Sharing out the kinetic energy in H₅⁴⁺ as a bow tie

Nucleus 1 (charge 1) is at (0,0,0); nuclei 2,3 (charge 1) are at height z = 1.6, 1 from the z axis, at azimuths 0° and 180°; nuclei 4,5 (charge 1) are at height z = −1.6, 1 from the z axis, at azimuths 0° and 180°. They are held fixed. An electron in ℝ³, at distances r₁, …, r₅ from them, has H = −½Δ − 1/r₁ − … − 1/r₅ in atomic units. How well do fragments of fewer than 5 nuclei bound its ground energy E from below?

Bounds are rounded outwards (lower ones down, upper ones up). Gaps, and the percentages of them closed, come from the printed bounds.

The point group D₂h makes the sites within {2–5} equivalent. The distances are
site | to 1 | to 2 | to 3 | to 4 | to 5
1 | 0 | 1.89 | 1.89 | 1.89 | 1.89
2 | 1.89 | 0 | 2 | 3.2 | 3.77

If H is an average of Hamiltonians with charges on fewer sites, E is at least the average of their ground energies, since H's ground state is a trial state for each of these fragments. If each fragment's weight is shared among its images under D₂h, it's enough to match the total charges 1 on {1} and 4 on {2–5}. Single atoms do best with charge 5 each and the weights 1/5 and 4/5, which gives E ≥ −12.5. For more sites, a search with linear programs picks weights, and charges in steps of 0.5. Pairs are certified in spheroidal coordinates, larger fragments by Birman–Schwinger.

With nearest-neighbour pairs:
−½Δ − 1/r₁ − 4/r₂ (sites 1.89 apart) ≥ −8.531, weight 1
Its images average to H, so E ≥ −8.531.

With all pairs:
−½Δ − 2.5/r₁ − 2.5/r₂ (sites 1.89 apart) ≥ −4.635, weight 2/5
−½Δ − 2.5/r₂ − 2.5/r₅ (sites 3.77 apart) ≥ −3.793, weight 3/5
The charges add up: (2/5)(2.5) = 1 on {1}; (2/5)(2.5) + (3/5)(5) = 4 on {2–5}. So E ≥ −(2/5)(4.635) − (3/5)(3.793) ≥ −4.130.

With triples:
−½Δ − 1/r₁ − 1.5/r₂ − 1.5/r₅ (sites 1.89, 1.89, 3.77 apart) ≥ −2.243, weight 1/7
−½Δ − 1.5/r₁ − 2/r₂ − 2/r₅ ≥ −3.529, weight 4/7
−½Δ − 1.5/r₂ − 1.5/r₃ − 1.5/r₄ (sites 2, 3.2, 3.77 apart) ≥ −2.505, weight 2/7
The charges add up: (1/7)(1) + (4/7)(1.5) = 1 on {1}; (1/7)(3) + (4/7)(4) + (2/7)(4.5) = 4 on {2–5}. So E ≥ −(1/7)(2.243) − (4/7)(3.529) − (2/7)(2.505) ≥ −3.053.

With quadruples:
−½Δ − 1/r₁ − 1/r₂ − 1/r₃ − 1.5/r₄ (sites 1.89, 1.89, 1.89, 2, 3.2, 3.77 apart) ≥ −2.453, weight 2/3
−½Δ − 1.5/r₁ − 1.5/r₂ − 1.5/r₃ − 1.5/r₄ ≥ −3.665, weight 2/9
−½Δ − 1.5/r₂ − 1.5/r₃ − 1.5/r₄ − 1.5/r₅ (sites 2, 3.2, 3.77, 3.77, 3.2, 2 apart) ≥ −3.011, weight 1/9
The charges add up: (2/3)(1) + (2/9)(1.5) = 1 on {1}; (2/3)(3.5) + (2/9)(4.5) + (1/9)(6) = 4 on {2–5}. So E ≥ −(2/3)(2.453) − (2/9)(3.665) − (1/9)(3.011) ≥ −2.785.

All 5 nuclei together, with 17 Sturmian shells each, give −2.6221 ≤ E ≤ −2.6204 in 2.5 s. Gaps are measured from −2.6204.
fragments | site sets tried | lower | gap/(−E) | previous gap closed | added time
atoms | 2 | −12.5 | 377% | – | –
nearest-neighbour pairs | 1 | −8.531 | 226% | 40% | 0.4 s
all pairs | 4 | −4.130 | 58% | 74% | 0.2 s
triples | 4 | −3.053 | 17% | 71% | 10 s
quadruples | 2 | −2.785 | 6.3% | 62% | 9.3 s

By weight, the chosen pairs are 3.02 apart, against 2.55 over all 10 pairs. Searching again without one pair and its equivalents takes −4.130 to −5.032 for {1,2} and −4.208 for {2,5}. The pair bound lets each fragment choose its own state, with these uncertified moments:
state | ⟨−½Δ⟩ | ⟨1/r⟩ at 1 | ⟨1/r⟩ at 2–5
{1,2}, charges 2.5, 2.5 | 2.74 | 1.47 | 1.47
{2,5}, charges 2.5, 2.5 | 3.09 | – | 1.38
all 5 | 0.70 | 1.08 | 0.561
On average they pay 2.95 of kinetic energy for 7.08 of attraction, where the real state pays 0.70 for 3.3.

The nuclei repel by at least 4.274, so the −4.130 from all pairs, unlike the atoms' bound, puts this geometry above −0.5, the energy of hydrogen and 4 distant bare nuclei.